Which orbitals need the T2′ condition

Example 1: guanidine with its N1–C–N4–H9 dihedral at 70°, in the valence orbitals of 6-31G

Guanidine (CH₅N₃, SMILES NC(N)=N, with its heavy atoms numbered from the left), turned about its C–N4 bond so that the dihedral N1–C–N4–H9 is 70° (from 5°). Its nuclei are fixed at these points, in Å:
N1 −0.611 −0.806 0.873
C −0.035 0.117 0.011
N3 0.589 −0.446 −1.081
N4 −0.033 1.377 0.144
H5 −1.317 −0.443 1.494
H6 −0.834 −1.709 0.485
H7 1.009 −1.351 −0.932
H8 1.182 0.21 −1.566
H9 0.548 1.718 0.902
We keep 24 electrons in 21 localized RHF/6-31G valence orbitals, freeze 8 core electrons and leave out everything beyond the span of the intrinsic atomic orbitals (built on a minimal ANO-RCC basis). Filled in Hartree–Fock: 1 = sp(N1), 2 = σ(N1–C), 3 = σ(N1–H5), 4 = σ(N1–H6), 5 = σ(C–N3), 6 = σ(C–N4), 7 = sp(C) − sp(N4), 8 = sp(N3), 9 = σ(N3–H7), 10 = σ(N3–H8), 11 = sp(N4), 12 = σ(N4–H9). Empty: 13 = σ*(N1–C), 14 = σ*(N1–H5), 15 = σ*(N1–H6), 16 = σ*(C–N3), 17 = σ*(C–N4), 18 = π*(C–N4), 19 = σ*(N3–H7), 20 = σ*(N3–H8), 21 = σ*(N4–H9).

H is the Hamiltonian in these orbitals, defined by its integrals rounded to doubles, and E₀ is its lowest singlet energy, in this finite basis and not the continuum. Energies are in millihartree, measured from the Hartree–Fock energy, rounded to −203.98442 hartree. Hartree–Fock means the solution that our iterations reach, which need not be the lowest. Bounds are proved, rounding errors included, and other numbers are only computed. The bounds are rounded outwards, and the windows between them come from the printed numbers, as do percentages. A solve can stop short of its optimum, usually by under 0.1 millihartree, so two solves of the same program can differ slightly.

A lower bound L comes from a semidefinite program that writes H − L as a sum of squares, plus terms that vanish at this electron number and spin. The P, Q and G conditions supply the squares O†O in which O is a sum of terms a_p a_q (P), of terms a†_p a†_q (Q), or of terms a†_p a_q and a constant (G). The T2′ condition supplies (C + u)†(C + u) + (C + v)(C + v)†, whose three-body parts cancel. Here C is a sum of cubic terms a†_p a_q a_r, and u and v are sums of single annihilators. We use the doublet part of T2′, in which C has spin ½ and is a sum of terms E_pq a_r, where E_pq = a†_p↑ a_q↑ + a†_p↓ a_q↓. The dual program minimizes the energy over one- and two-electron density matrices that give the vanishing terms a zero mean and no allowed square a negative one. No real state need have these relaxed density matrices. A square's mean is a quadratic form in its coefficients, so each condition says that this form's matrix has no negative eigenvalue. To write it, we normal-order the terms with respect to Hartree–Fock, and count distinct products of spin-orbital operators as orthonormal.

An upper bound comes from a trial state, for which we try two or more choices of orbitals and starting point, suggested by a rough solve with T2′, and keep the most promising. Apart from the bound, we compute the state's second-order perturbation correction, from a random sample of its terms if there are too many to sum.

A selected-CI trial state of about 1 million determinants in localized orbitals gives E₀ ≤ −241.0, and second-order perturbation theory would lower its energy by 0.86. P, Q and G give E₀ ≥ −324.8, so the window between the bounds is 83.8 wide.

The whole T2′ matrix has rows for 21³ = 9261 index triples pqr. It gives E₀ ≥ −244.3, a window of 3.3. To see which orbitals it needs, we now allow only the triples with all three indices in a set A, and let u and v range over all orbitals. Each round tries adding each group of orbitals to A, and keeps the change that gains most. We stop once we have 94% of the whole matrix's gain or 70% of its triples, or when only one group is left. A group's change in occupation is the sum of |occupation − Hartree–Fock occupation| over its orbitals.
group | orbitals | change in occupation in the trial state | in the relaxed density matrices of P, Q and G
sp(N1) | 1 | 0.015 | 0.032
σ(N1–C) | 2, 13 | 0.050 | 0.067
σ(N1–H5) | 3, 14 | 0.043 | 0.059
σ(N1–H6) | 4, 15 | 0.044 | 0.060
σ(C–N3) | 5, 16 | 0.048 | 0.065
σ(C–N4) | 6, 17 | 0.039 | 0.056
mixed(7) | 7 | 0.037 | 0.054
sp(N3) | 8 | 0.014 | 0.032
σ(N3–H7) | 9, 19 | 0.044 | 0.061
σ(N3–H8) | 10, 20 | 0.044 | 0.059
sp(N4) | 11 | 0.013 | 0.032
σ(N4–H9) | 12, 21 | 0.048 | 0.068
π(C–N4) | 18 | 0.064 | 0.115

Before trying a change, we find the lowest and the fifth-lowest eigenvalue of the enlarged T2′ matrix at the present relaxed density matrices, in thousandths. A negative eigenvalue is a violation, and any above −0.05 is shown as 0. We also find the excess pair energy: how much lower the relaxed density matrices put the mean of H's double excitations ij → ab, from occupied to empty orbitals, than the trial state does. It counts the excitations whose four indices would contain an allowed triple for the first time. We leave it out where it is negligible for every change, and altogether if the relaxed one-electron density matrix, with either none or all of the triples, is far from the trial state's.

We start with σ(N1–C) and π(C–N4), where the trial state changes the occupations most. That allows 3³ = 27 triples and gives E₀ ≥ −324.8, a window of 83.8.

Round 1, with A = {2, 13, 18}.
change | new triples | lowest eigenvalue | fifth | excess pair energy
sp(N1) | 37 | −0.8 | 0 | 2.9
σ(N1–H5) | 98 | −4.3 | −1.9 | 6.8
σ(N1–H6) | 98 | −5.0 | −2.1 | 7.0
σ(C–N3) | 98 | −1.9 | −1.0 | 10.0
σ(C–N4) | 98 | −1.2 | −0.3 | 8.2
mixed(7) | 37 | −0.4 | 0 | 4.0
sp(N3) | 37 | −0.7 | 0 | 2.1
σ(N3–H7) | 98 | −0.7 | 0 | 3.8
σ(N3–H8) | 98 | −2.4 | −0.3 | 4.2
sp(N4) | 37 | 0 | 0 | 2.8
σ(N4–H9) | 98 | −2.3 | −0.2 | 5.0
Gains (here and below, from the unrounded bounds), largest first: σ(N1–H6) 0.48, σ(N1–H5) 0.42, σ(N4–H9) 0.12, σ(C–N3) 0.10, σ(C–N4) 0.03, sp(N1) 0.00, mixed(7) 0.00, sp(N3) 0.00, σ(N3–H7) 0.00, σ(N3–H8) 0.00, sp(N4) 0.00.
We add σ(N1–H6), which allows 5³ = 125 triples and gives E₀ ≥ −324.3, a window of 83.3.

Round 2, with A = {2, 4, 13, 15, 18}.
change | new triples | lowest eigenvalue | fifth | excess pair energy
sp(N1) | 91 | −3.7 | −2.3 | 5.8
σ(N1–H5) | 218 | −9.5 | −7.1 | 8.4
σ(C–N3) | 218 | −3.0 | −2.0 | 10.6
σ(C–N4) | 218 | −3.1 | −1.7 | 9.0
mixed(7) | 91 | −0.9 | −0.4 | 4.1
sp(N3) | 91 | −1.1 | −0.2 | 2.2
σ(N3–H7) | 218 | −1.4 | −0.8 | 4.0
σ(N3–H8) | 218 | −4.9 | −1.3 | 4.3
sp(N4) | 91 | −3.0 | −1.1 | 3.3
σ(N4–H9) | 218 | −3.5 | −1.6 | 5.2
Gains, largest first: σ(N1–H5) 5.3, sp(N1) 0.91, σ(C–N3) 0.61, σ(C–N4) 0.45, sp(N4) 0.26, σ(N4–H9) 0.25, σ(N3–H7) 0.11, σ(N3–H8) 0.11, mixed(7) 0.10, sp(N3) 0.10.
We add σ(N1–H5), which allows 7³ = 343 triples and gives E₀ ≥ −319.0, a window of 78.0.

Round 3, with A = {2–4, 13–15, 18}.
change | new triples | lowest eigenvalue | fifth | excess pair energy
sp(N1) | 169 | −6.4 | −4.3 | 5.1
σ(C–N3) | 386 | −6.0 | −4.3 | 11.3
σ(C–N4) | 386 | −4.1 | −3.4 | 9.3
mixed(7) | 169 | −1.5 | −1.1 | 4.2
sp(N3) | 169 | −1.7 | −0.9 | 2.3
σ(N3–H7) | 386 | −3.8 | −1.9 | 4.2
σ(N3–H8) | 386 | −8.4 | −2.8 | 4.7
sp(N4) | 169 | −2.6 | −1.7 | 3.4
σ(N4–H9) | 386 | −5.3 | −2.1 | 5.4
Gains, largest first: sp(N1) 4.7, σ(C–N3) 2.5, σ(C–N4) 1.8, sp(N4) 0.89, σ(N3–H8) 0.63, σ(N4–H9) 0.61, mixed(7) 0.50, σ(N3–H7) 0.40, sp(N3) 0.31.
We add sp(N1), which allows 8³ = 512 triples and gives E₀ ≥ −314.3, a window of 73.3.

Round 4, with A = {1–4, 13–15, 18}.
change | new triples | lowest eigenvalue | fifth | excess pair energy
σ(C–N3) | 488 | −7.7 | −5.8 | 10.7
σ(C–N4) | 488 | −6.0 | −4.9 | 8.7
mixed(7) | 217 | −1.9 | −1.4 | 4.2
sp(N3) | 217 | −2.0 | −1.2 | 2.4
σ(N3–H7) | 488 | −6.5 | −2.9 | 4.2
σ(N3–H8) | 488 | −9.1 | −3.9 | 4.5
sp(N4) | 217 | −4.0 | −1.9 | 3.1
σ(N4–H9) | 488 | −7.3 | −3.4 | 5.4
Gains, largest first: σ(C–N3) 4.0, σ(C–N4) 3.1, sp(N4) 1.4, σ(N3–H8) 1.0, σ(N4–H9) 1.0, mixed(7) 0.76, σ(N3–H7) 0.70, sp(N3) 0.46.
We add σ(C–N3), which allows 10³ = 1000 triples and gives E₀ ≥ −310.3, a window of 69.3.

Round 5, with A = {1–5, 13–16, 18}.
change | new triples | lowest eigenvalue | fifth | excess pair energy
σ(C–N4) | 728 | −9.2 | −6.4 | 9.9
mixed(7) | 331 | −3.9 | −2.6 | 5.6
sp(N3) | 331 | −3.0 | −1.6 | 3.8
σ(N3–H7) | 728 | −10.9 | −4.3 | 7.8
σ(N3–H8) | 728 | −13.0 | −4.8 | 8.0
sp(N4) | 331 | −5.0 | −2.7 | 4.1
σ(N4–H9) | 728 | −9.7 | −4.3 | 6.4
Gains, largest first: σ(C–N4) 7.2, σ(N3–H8) 3.1, σ(N3–H7) 2.4, sp(N4) 2.3, σ(N4–H9) 2.0, mixed(7) 1.7, sp(N3) 1.1.
We add σ(C–N4), which allows 12³ = 1728 triples and gives E₀ ≥ −303.1, a window of 62.1.

Round 6, with A = {1–6, 13–18}.
change | new triples | lowest eigenvalue | fifth | excess pair energy
mixed(7) | 469 | −6.0 | −3.8 | 6.6
sp(N3) | 469 | −3.9 | −2.4 | 4.5
σ(N3–H7) | 1016 | −13.3 | −5.5 | 8.3
σ(N3–H8) | 1016 | −15.2 | −6.3 | 8.4
sp(N4) | 469 | −6.3 | −3.4 | 6.2
σ(N4–H9) | 1016 | −13.4 | −6.6 | 8.9
Gains, largest first: σ(N4–H9) 6.7, σ(N3–H8) 4.7, sp(N4) 4.7, mixed(7) 4.3, σ(N3–H7) 4.0, sp(N3) 1.9.
We add σ(N4–H9), which allows 14³ = 2744 triples and gives E₀ ≥ −296.4, a window of 55.4.

Round 7, with A = {1–6, 12–18, 21}.
change | new triples | lowest eigenvalue | fifth | excess pair energy
mixed(7) | 631 | −7.8 | −4.2 | 6.5
sp(N3) | 631 | −4.5 | −2.6 | 4.5
σ(N3–H7) | 1352 | −15.3 | −6.3 | 8.7
σ(N3–H8) | 1352 | −16.7 | −6.9 | 8.5
sp(N4) | 631 | −6.5 | −3.5 | 5.7
Gains, largest first: mixed(7) 7.9, sp(N4) 7.1, σ(N3–H8) 5.9, σ(N3–H7) 5.5, sp(N3) 3.0.
We add mixed(7), which allows 15³ = 3375 triples and gives E₀ ≥ −288.5, a window of 47.5.

Round 8, with A = {1–7, 12–18, 21}.
change | new triples | lowest eigenvalue | fifth | excess pair energy
sp(N3) | 721 | −5.1 | −3.3 | 4.4
σ(N3–H7) | 1538 | −16.1 | −6.9 | 8.6
σ(N3–H8) | 1538 | −16.4 | −7.1 | 8.6
sp(N4) | 721 | −7.2 | −4.1 | 2.9
Gains, largest first: sp(N4) 10.4, σ(N3–H8) 7.1, σ(N3–H7) 6.8, sp(N3) 4.4.
We add sp(N4), which allows 16³ = 4096 triples and gives E₀ ≥ −278.1, a window of 37.1.

Round 9, with A = {1–7, 11–18, 21}.
change | new triples | lowest eigenvalue | fifth | excess pair energy
sp(N3) | 817 | −5.2 | −3.6 | 4.4
σ(N3–H7) | 1736 | −17.2 | −7.1 | 8.3
σ(N3–H8) | 1736 | −16.3 | −7.1 | 8.3
Gains, largest first: σ(N3–H8) 8.0, σ(N3–H7) 7.8, sp(N3) 5.3.
We add σ(N3–H8), which allows 18³ = 5832 triples and gives E₀ ≥ −270.1, a window of 29.1.

Round 10, with A = {1–7, 10–18, 20, 21}.
change | new triples | lowest eigenvalue | fifth | excess pair energy
sp(N3) | 1027 | −6.0 | −3.8 | 5.5
σ(N3–H7) | 2168 | −18.1 | −8.8 | 8.7
Gains, largest first: σ(N3–H7) 16.8, sp(N3) 7.8.
We add σ(N3–H7), which allows 20³ = 8000 triples and gives E₀ ≥ −253.3, a window of 12.3.

So 86% of the triples gain 71.5 of the possible 80.5, or 89%.

Example 2: Cr(CN)H₅²⁻ with its C–N bond stretched to 1.35 Å (singlet), in the valence orbitals of 6-31G

The definitions and methods carry over from above, with every symbol now referring to this example.

Cr(CN)H₅²⁻, octahedral at the metal, with its C–N bond stretched from 1.17 to 1.35 Å. Its nuclei are fixed at these points, in Å:
Cr 0 0 −0.795
C 0 0 1.175
N 0 0 2.525
H4 0 0 −2.445
H5 1.167 1.167 −0.795
H6 −1.167 −1.167 −0.795
H7 −1.167 1.167 −0.795
H8 1.167 −1.167 −0.795
We keep 22 electrons in 19 localized RHF/6-31G valence orbitals, freeze 22 core electrons and leave out everything beyond the span of the intrinsic atomic orbitals (built on a minimal ANO-RCC basis, with no 4p shell on Cr). Filled in Hartree–Fock: 1 = dyz(Cr), 2 = σ(Cr–C), 3 = σ(Cr–H4), 4 = σ(Cr–H5), 5 = σ(Cr–H6), 6 = σ(Cr–H7), 7 = σ(Cr–H8), 8 = σ(C–N), 9 = πy(C–N), 10 = πx(C–N), 11 = sp(N). Empty: 12 = dxz(Cr), 13 = dx²−y²(Cr), 14 = σ*(Cr–H4), 15 = s(Cr), 16 = dxy(Cr) − s(H5) − s(H6) + s(H7) + s(H8), 17 = σ*(C–N), 18 = πy*(C–N), 19 = πx*(C–N).

Energies are in millihartree, measured from the Hartree–Fock energy, rounded to −1137.87917 hartree.

A selected-CI trial state of about 1 million determinants in natural orbitals gives E₀ ≤ −264.6, and second-order perturbation theory would lower its energy by 0.64. P, Q and G give E₀ ≥ −377.2, so the window between the bounds is 112.6 wide.

The whole T2′ matrix has rows for 19³ = 6859 index triples pqr. It gives E₀ ≥ −277.2, a window of 12.6. To see which orbitals it needs, we now allow only the triples with all three indices in a set A, and let u and v range over all orbitals. Each round tries adding each group of orbitals to A, and also loosening the rule so that a triple needs one index fewer in A, and keeps the change that gains most per new triple. Where two tries are the same up to symmetry, we may solve just one.
group | orbitals | change in occupation in the trial state | in the relaxed density matrices of P, Q and G
dyz(Cr) | 1 | 0.479 | 0.865
σ(Cr–C) | 2 | 0.025 | 0.081
σ(Cr–H4) | 3, 14 | 0.117 | 0.192
σ(Cr–H5) | 4 | 0.030 | 0.075
σ(Cr–H6) | 5 | 0.030 | 0.075
σ(Cr–H7) | 6 | 0.030 | 0.075
σ(Cr–H8) | 7 | 0.030 | 0.075
σ(C–N) | 8, 17 | 0.061 | 0.081
π(C–N) | 9, 10, 18, 19 | 0.393 | 0.733
sp(N) | 11 | 0.009 | 0.023
dxz(Cr) | 12 | 0.411 | 0.795
dx²−y²(Cr) | 13 | 0.087 | 0.287
s(Cr) | 15 | 0.009 | 0.023
mixed(16) | 16 | 0.073 | 0.109

We start with dyz(Cr) and dxz(Cr), where the trial state changes the occupations most. That allows 2³ = 8 triples and gives E₀ ≥ −377.2, a window of 112.6.

Round 1, with A = {1, 12}.
change | new triples | lowest eigenvalue | fifth
σ(Cr–C) | 19 | 0 | 0
σ(Cr–H4) | 56 | −4.1 | 0
σ(Cr–H5) | 19 | −0.2 | 0
σ(Cr–H6) | 19 | −0.2 | 0
σ(Cr–H7) | 19 | −0.2 | 0
σ(Cr–H8) | 19 | −0.2 | 0
σ(C–N) | 56 | 0 | 0
π(C–N) | 208 | −44.3 | −32.3
sp(N) | 19 | 0 | 0
dx²−y²(Cr) | 19 | −9.8 | 0
s(Cr) | 19 | 0 | 0
mixed(16) | 19 | 0 | 0
looser rule | 204 | −53.9 | −5.1
Gains (here and below, from the unrounded bounds), largest first: π(C–N) 5.6, looser rule 1.2, σ(Cr–C) 0.00, σ(Cr–H4) 0.00, σ(Cr–H5) 0.00, σ(Cr–H6) 0.00, σ(Cr–H7) 0.00, σ(Cr–H8) 0.00, σ(C–N) 0.00, sp(N) 0.00, dx²−y²(Cr) 0.00, s(Cr) 0.00, mixed(16) 0.00.
We add π(C–N), which allows 6³ = 216 triples and gives E₀ ≥ −371.6, a window of 107.0.

Round 2, with A = {1, 9, 10, 12, 18, 19}.
change | new triples | lowest eigenvalue | fifth
σ(Cr–C) | 127 | −9.0 | −7.6
σ(Cr–H4) | 296 | −10.5 | −3.9
σ(Cr–H5) | 127 | −5.1 | −2.3
σ(Cr–H6) | 127 | −5.1 | −2.3
σ(Cr–H7) | 127 | −5.1 | −2.5
σ(Cr–H8) | 127 | −5.1 | −2.5
σ(C–N) | 296 | −10.3 | −8.2
sp(N) | 127 | −1.1 | −0.4
dx²−y²(Cr) | 127 | −16.4 | −2.3
s(Cr) | 127 | −1.2 | −0.2
mixed(16) | 127 | −2.8 | −0.4
looser rule | 1404 | −84.0 | −30.4
Gains, largest first: looser rule 20.0, σ(C–N) 4.7, σ(Cr–C) 1.5, dx²−y²(Cr) 1.2, σ(Cr–H4) 0.95, σ(Cr–H5) 0.54, σ(Cr–H6) 0.54, σ(Cr–H7) 0.54, σ(Cr–H8) 0.54, sp(N) 0.25, mixed(16) 0.20, s(Cr) 0.16.
We add σ(C–N), which allows 8³ = 512 triples and gives E₀ ≥ −367.0, a window of 102.4.

Round 3, with A = {1, 8–10, 12, 17–19}.
change | new triples | lowest eigenvalue | fifth
σ(Cr–C) | 217 | −14.4 | −11.0
σ(Cr–H4) | 488 | −14.4 | −8.2
σ(Cr–H5) | 217 | −5.6 | −2.2
σ(Cr–H6) | 217 | −5.6 | −2.2
σ(Cr–H7) | 217 | −5.6 | −2.2
σ(Cr–H8) | 217 | −5.6 | −2.2
sp(N) | 217 | −4.9 | −2.9
dx²−y²(Cr) | 217 | −17.5 | −5.2
s(Cr) | 217 | −2.5 | −1.4
mixed(16) | 217 | −2.3 | −0.9
looser rule | 2112 | −87.7 | −29.7
Gains, largest first: looser rule 26.3, σ(Cr–C) 6.7, sp(N) 3.7, σ(Cr–H4) 2.9, dx²−y²(Cr) 1.5, σ(Cr–H5) 0.79, σ(Cr–H6) 0.79, σ(Cr–H7) 0.79, σ(Cr–H8) 0.79, s(Cr) 0.53, mixed(16) 0.32.
We add σ(Cr–C), which allows 9³ = 729 triples and gives E₀ ≥ −360.3, a window of 95.7.

Round 4, with A = {1, 2, 8–10, 12, 17–19}.
change | new triples | lowest eigenvalue | fifth
σ(Cr–H4) | 602 | −26.6 | −14.8
σ(Cr–H5) | 271 | −9.0 | −3.3
σ(Cr–H6) | 271 | −9.0 | −3.3
σ(Cr–H7) | 271 | −9.0 | −3.3
σ(Cr–H8) | 271 | −9.0 | −3.3
sp(N) | 271 | −8.1 | −4.7
dx²−y²(Cr) | 271 | −18.3 | −7.4
s(Cr) | 271 | −5.8 | −3.1
mixed(16) | 271 | −5.1 | −2.2
looser rule | 2430 | −88.1 | −30.8
Gains, largest first: looser rule 26.8, σ(Cr–H4) 8.9, sp(N) 6.8, dx²−y²(Cr) 1.9, σ(Cr–H5) 1.3, σ(Cr–H6) 1.3, σ(Cr–H7) 1.3, σ(Cr–H8) 1.3, s(Cr) 1.3, mixed(16) 0.73.
We add sp(N), which allows 10³ = 1000 triples and gives E₀ ≥ −353.5, a window of 88.9.

Round 5, with A = {1, 2, 8–12, 17–19}.
change | new triples | lowest eigenvalue | fifth
σ(Cr–H4) | 728 | −25.7 | −14.6
σ(Cr–H5) | 331 | −10.1 | −3.5
σ(Cr–H6) | 331 | −10.1 | −3.5
σ(Cr–H7) | 331 | −10.1 | −3.5
σ(Cr–H8) | 331 | −10.1 | −3.5
dx²−y²(Cr) | 331 | −18.8 | −8.7
s(Cr) | 331 | −7.0 | −4.1
mixed(16) | 331 | −6.0 | −2.8
looser rule | 2700 | −87.3 | −30.3
Gains, largest first: looser rule 23.1, σ(Cr–H4) 10.3, dx²−y²(Cr) 2.3, s(Cr) 1.9, σ(Cr–H5) 1.8, σ(Cr–H6) 1.8, σ(Cr–H7) 1.8, σ(Cr–H8) 1.8, mixed(16) 1.0.
We add σ(Cr–H4), which allows 12³ = 1728 triples and gives E₀ ≥ −343.1, a window of 78.5.

Round 6, with A = {1–3, 8–12, 14, 17–19}.
change | new triples | lowest eigenvalue | fifth
σ(Cr–H5) | 469 | −12.4 | −5.3
σ(Cr–H6) | 469 | −12.4 | −5.3
σ(Cr–H7) | 469 | −12.4 | −5.3
σ(Cr–H8) | 469 | −12.4 | −5.3
dx²−y²(Cr) | 469 | −40.4 | −18.6
s(Cr) | 469 | −9.2 | −5.5
mixed(16) | 469 | −11.1 | −6.5
looser rule | 3024 | −89.8 | −41.4
Gains, largest first: looser rule 28.7, dx²−y²(Cr) 6.6, s(Cr) 4.4, σ(Cr–H5) 3.0, σ(Cr–H6) 3.0, σ(Cr–H7) 3.0, σ(Cr–H8) 3.0, mixed(16) 2.1.
We add dx²−y²(Cr), which allows 13³ = 2197 triples and gives E₀ ≥ −336.5, a window of 71.9.

Round 7, with A = {1–3, 8–14, 17–19}.
change | new triples | lowest eigenvalue | fifth
σ(Cr–H5) | 547 | −19.7 | −8.4
σ(Cr–H6) | 547 | −19.6 | −8.4
σ(Cr–H7) | 547 | −19.7 | −8.4
σ(Cr–H8) | 547 | −19.6 | −8.4
s(Cr) | 547 | −9.7 | −5.6
mixed(16) | 547 | −46.8 | −17.6
looser rule | 3042 | −87.2 | −49.0
Gains, largest first: looser rule 29.5, mixed(16) 6.4, s(Cr) 4.9, σ(Cr–H5) 4.1, σ(Cr–H6) 4.1, σ(Cr–H7) 4.1, σ(Cr–H8) 4.1.
We add mixed(16), which allows 14³ = 2744 triples and gives E₀ ≥ −330.1, a window of 65.5.

Round 8, with A = {1–3, 8–14, 16–19}.
change | new triples | lowest eigenvalue | fifth
σ(Cr–H5) | 631 | −20.5 | −8.6
σ(Cr–H6) | 631 | −20.4 | −8.6
σ(Cr–H7) | 631 | −20.4 | −8.6
σ(Cr–H8) | 631 | −20.4 | −8.6
s(Cr) | 631 | −10.4 | −6.2
looser rule | 2940 | −61.2 | −26.0
Gains, largest first: looser rule 34.3, σ(Cr–H5) 7.5, σ(Cr–H6) 7.5, σ(Cr–H7) 7.5, σ(Cr–H8) 7.5, s(Cr) 6.1.
We add σ(Cr–H5), which allows 15³ = 3375 triples and gives E₀ ≥ −322.6, a window of 58.0.

Round 9, with A = {1–4, 8–14, 16–19}.
change | new triples | lowest eigenvalue | fifth
σ(Cr–H6) | 721 | −24.1 | −12.4
σ(Cr–H7) | 721 | −20.4 | −9.4
σ(Cr–H8) | 721 | −20.3 | −8.8
s(Cr) | 721 | −10.3 | −6.5
looser rule | 2700 | −50.4 | −23.2
Gains, largest first: looser rule 32.5, σ(Cr–H6) 12.2, σ(Cr–H7) 9.1, σ(Cr–H8) 9.0, s(Cr) 7.6.
We add σ(Cr–H6), which allows 16³ = 4096 triples and gives E₀ ≥ −310.4, a window of 45.8.

Round 10, with A = {1–5, 8–14, 16–19}.
change | new triples | lowest eigenvalue | fifth
σ(Cr–H7) | 817 | −19.4 | −8.8
σ(Cr–H8) | 817 | −19.4 | −8.8
s(Cr) | 817 | −11.3 | −5.8
looser rule | 2304 | −39.0 | −16.5
Gains, largest first: looser rule 26.1, σ(Cr–H7) 10.5, σ(Cr–H8) 10.5, s(Cr) 9.0.
We add σ(Cr–H7), which allows 17³ = 4913 triples and gives E₀ ≥ −299.9, a window of 35.3.

So 72% of the triples gain 77.3 of the possible 100.0, or 77%.

Example 3: dimethylphosphine with its C1–P and P–C3 bonds stretched to 2.90 Å, in the valence orbitals of 6-31G

The definitions and methods carry over from above, with every symbol now referring to this example.

Dimethylphosphine (C₂H₇P, SMILES CPC, with its heavy atoms numbered from the left), with its C1–P and P–C3 bonds stretched from 1.85 to 2.90 Å. Its nuclei are fixed at these points, in Å:
C1 −0.05 −0.856 −2.195
P 0.146 1.029 0
C3 −0.05 −0.856 2.195
H4 −0.87 −1.557 −2.048
H5 −0.202 −0.306 −3.121
H6 0.887 −1.406 −2.272
H7 −1.215 1.369 0
H8 −0.202 −0.306 3.121
H9 −0.87 −1.557 2.048
H10 0.887 −1.406 2.272
We keep 20 electrons in 19 localized RHF/6-31G valence orbitals, freeze 14 core electrons and leave out everything beyond the span of the intrinsic atomic orbitals (built on a minimal ANO-RCC basis). Filled in Hartree–Fock: 1 = σ(C1–P), 2 = σ(C1–H4), 3 = σ(C1–H5), 4 = σ(C1–H6), 5 = s(P), 6 = σ(P–C3), 7 = σ(P–H7), 8 = σ(C3–H8), 9 = σ(C3–H9), 10 = σ(C3–H10). Empty: 11 = σ*(C1–P), 12 = σ*(C1–H4), 13 = σ*(C1–H5), 14 = σ*(C1–H6), 15 = σ*(P–C3), 16 = σ*(P–H7), 17 = σ*(C3–H8), 18 = σ*(C3–H9), 19 = σ*(C3–H10).

Energies are in millihartree, measured from the Hartree–Fock energy, rounded to −420.23252 hartree.

A selected-CI trial state of about 2 million determinants in localized orbitals gives E₀ ≤ −256.4, and second-order perturbation theory would lower its energy by 0.05. P, Q and G give E₀ ≥ −310.7, so the window between the bounds is 54.3 wide.

The whole T2′ matrix has rows for 19³ = 6859 index triples pqr. It gives E₀ ≥ −258.1, a window of 1.7. To see which orbitals it needs, we now allow only the triples with all three indices in a set A, and let u and v range over all orbitals. Each round tries adding each group of orbitals to A, and keeps the change that gains most. Where two tries are the same up to symmetry, we may solve just one.
group | orbitals | change in occupation in the trial state | in the relaxed density matrices of P, Q and G
σ(C1–P) | 1, 11 | 0.496 | 0.535
σ(C1–H4) | 2, 12 | 0.047 | 0.063
σ(C1–H5) | 3, 13 | 0.047 | 0.063
σ(C1–H6) | 4, 14 | 0.047 | 0.063
s(P) | 5 | 0.021 | 0.035
σ(P–C3) | 6, 15 | 0.496 | 0.535
σ(P–H7) | 7, 16 | 0.061 | 0.070
σ(C3–H8) | 8, 17 | 0.047 | 0.063
σ(C3–H9) | 9, 18 | 0.047 | 0.063
σ(C3–H10) | 10, 19 | 0.047 | 0.063

We also find the excess pair energy: how much lower the relaxed density matrices put the mean of H's double excitations ij → ab, from occupied to empty orbitals, than the trial state does. It counts the excitations whose four indices would contain an allowed triple for the first time. We leave it out where it is negligible for every change, and altogether if the relaxed one-electron density matrix, with either none or all of the triples, is far from the trial state's.

We start with σ(C1–P) and σ(P–C3), where the trial state changes the occupations most. That allows 4³ = 64 triples and gives E₀ ≥ −309.8, a window of 53.4.

Round 1, with A = {1, 6, 11, 15}.
change | new triples | lowest eigenvalue | fifth | excess pair energy
σ(C1–H4) | 152 | −6.9 | −4.3 | 5.1
σ(C1–H5) | 152 | −7.2 | −4.5 | 5.1
σ(C1–H6) | 152 | −5.8 | −3.4 | 5.1
s(P) | 61 | −6.6 | −3.1 | 3.1
σ(P–H7) | 152 | −9.1 | −6.0 | 4.0
σ(C3–H8) | 152 | −7.2 | −4.5 | 5.1
σ(C3–H9) | 152 | −6.9 | −4.3 | 5.1
σ(C3–H10) | 152 | −5.8 | −3.4 | 5.1
Gains (here and below, from the unrounded bounds), largest first: σ(P–H7) 2.1, σ(C1–H5) 0.87, σ(C3–H8) 0.87, σ(C1–H4) 0.79, σ(C3–H9) 0.79, σ(C1–H6) 0.73, σ(C3–H10) 0.73, s(P) 0.32.
We add σ(P–H7), which allows 6³ = 216 triples and gives E₀ ≥ −307.6, a window of 51.2.

Round 2, with A = {1, 6, 7, 11, 15, 16}.
change | new triples | lowest eigenvalue | fifth | excess pair energy
σ(C1–H4) | 296 | −9.3 | −5.9 | 5.1
σ(C1–H5) | 296 | −9.6 | −6.5 | 5.1
σ(C1–H6) | 296 | −9.9 | −6.5 | 5.1
s(P) | 127 | −8.2 | −6.0 | 2.9
σ(C3–H8) | 296 | −9.6 | −6.5 | 5.1
σ(C3–H9) | 296 | −9.3 | −5.9 | 5.1
σ(C3–H10) | 296 | −9.9 | −6.5 | 5.1
Gains, largest first: s(P) 3.3, σ(C1–H4) 1.1, σ(C1–H5) 1.1, σ(C1–H6) 1.1, σ(C3–H8) 1.1, σ(C3–H9) 1.1, σ(C3–H10) 1.1.
We add s(P), which allows 7³ = 343 triples and gives E₀ ≥ −304.3, a window of 47.9.

Round 3, with A = {1, 5–7, 11, 15, 16}.
change | new triples | lowest eigenvalue | fifth | excess pair energy
σ(C1–H4) | 386 | −11.4 | −7.4 | 5.1
σ(C1–H5) | 386 | −11.2 | −7.4 | 5.1
σ(C1–H6) | 386 | −11.6 | −9.1 | 5.0
σ(C3–H8) | 386 | −11.2 | −7.4 | 5.1
σ(C3–H9) | 386 | −11.4 | −7.4 | 5.1
σ(C3–H10) | 386 | −11.6 | −9.1 | 5.0
Gains, largest first: σ(C1–H5) 1.4, σ(C3–H8) 1.4, σ(C1–H4) 1.3, σ(C1–H6) 1.3, σ(C3–H9) 1.3, σ(C3–H10) 1.3.
We add σ(C1–H5), which allows 9³ = 729 triples and gives E₀ ≥ −303.0, a window of 46.6.

Round 4, with A = {1, 3, 5–7, 11, 13, 15, 16}.
change | new triples | lowest eigenvalue | fifth | excess pair energy
σ(C1–H4) | 602 | −15.6 | −10.2 | 10.1
σ(C1–H6) | 602 | −16.6 | −10.4 | 10.1
σ(C3–H8) | 602 | −12.2 | −8.5 | 5.1
σ(C3–H9) | 602 | −12.4 | −8.0 | 5.1
σ(C3–H10) | 602 | −13.1 | −9.4 | 5.0
Gains, largest first: σ(C1–H4) 5.8, σ(C1–H6) 5.8, σ(C3–H8) 1.5, σ(C3–H9) 1.4, σ(C3–H10) 1.4.
We add σ(C1–H4), which allows 11³ = 1331 triples and gives E₀ ≥ −297.1, a window of 40.7.

Round 5, with A = {1–3, 5–7, 11–13, 15, 16}.
change | new triples | lowest eigenvalue | fifth | excess pair energy
σ(C1–H6) | 866 | −18.4 | −13.6 | 5.2
σ(C3–H8) | 866 | −13.5 | −9.5 | 5.1
σ(C3–H9) | 866 | −13.8 | −9.2 | 5.1
σ(C3–H10) | 866 | −14.9 | −10.1 | 5.0
Gains, largest first: σ(C1–H6) 15.7, σ(C3–H8) 1.6, σ(C3–H9) 1.5, σ(C3–H10) 1.4.
We add σ(C1–H6), which allows 13³ = 2197 triples and gives E₀ ≥ −281.5, a window of 25.1.

Round 6, with A = {1–7, 11–16}.
change | new triples | lowest eigenvalue | fifth | excess pair energy
σ(C3–H8) | 1178 | −15.9 | −10.6 | 5.1
σ(C3–H9) | 1178 | −15.5 | −10.3 | 5.0
σ(C3–H10) | 1178 | −16.6 | −10.5 | 5.0
Gains, largest first: σ(C3–H8) 1.8, σ(C3–H9) 1.7, σ(C3–H10) 1.6.
We add σ(C3–H8), which allows 15³ = 3375 triples and gives E₀ ≥ −279.6, a window of 23.2.

Round 7, with A = {1–8, 11–17}.
change | new triples | lowest eigenvalue | fifth | excess pair energy
σ(C3–H9) | 1538 | −18.3 | −11.2 | 10.1
σ(C3–H10) | 1538 | −18.4 | −10.9 | 10.0
Gains, largest first: σ(C3–H9) 6.4, σ(C3–H10) 6.3.
We add σ(C3–H9), which allows 17³ = 4913 triples and gives E₀ ≥ −273.2, a window of 16.8.

So 72% of the triples gain 37.5 of the possible 52.6, or 71%.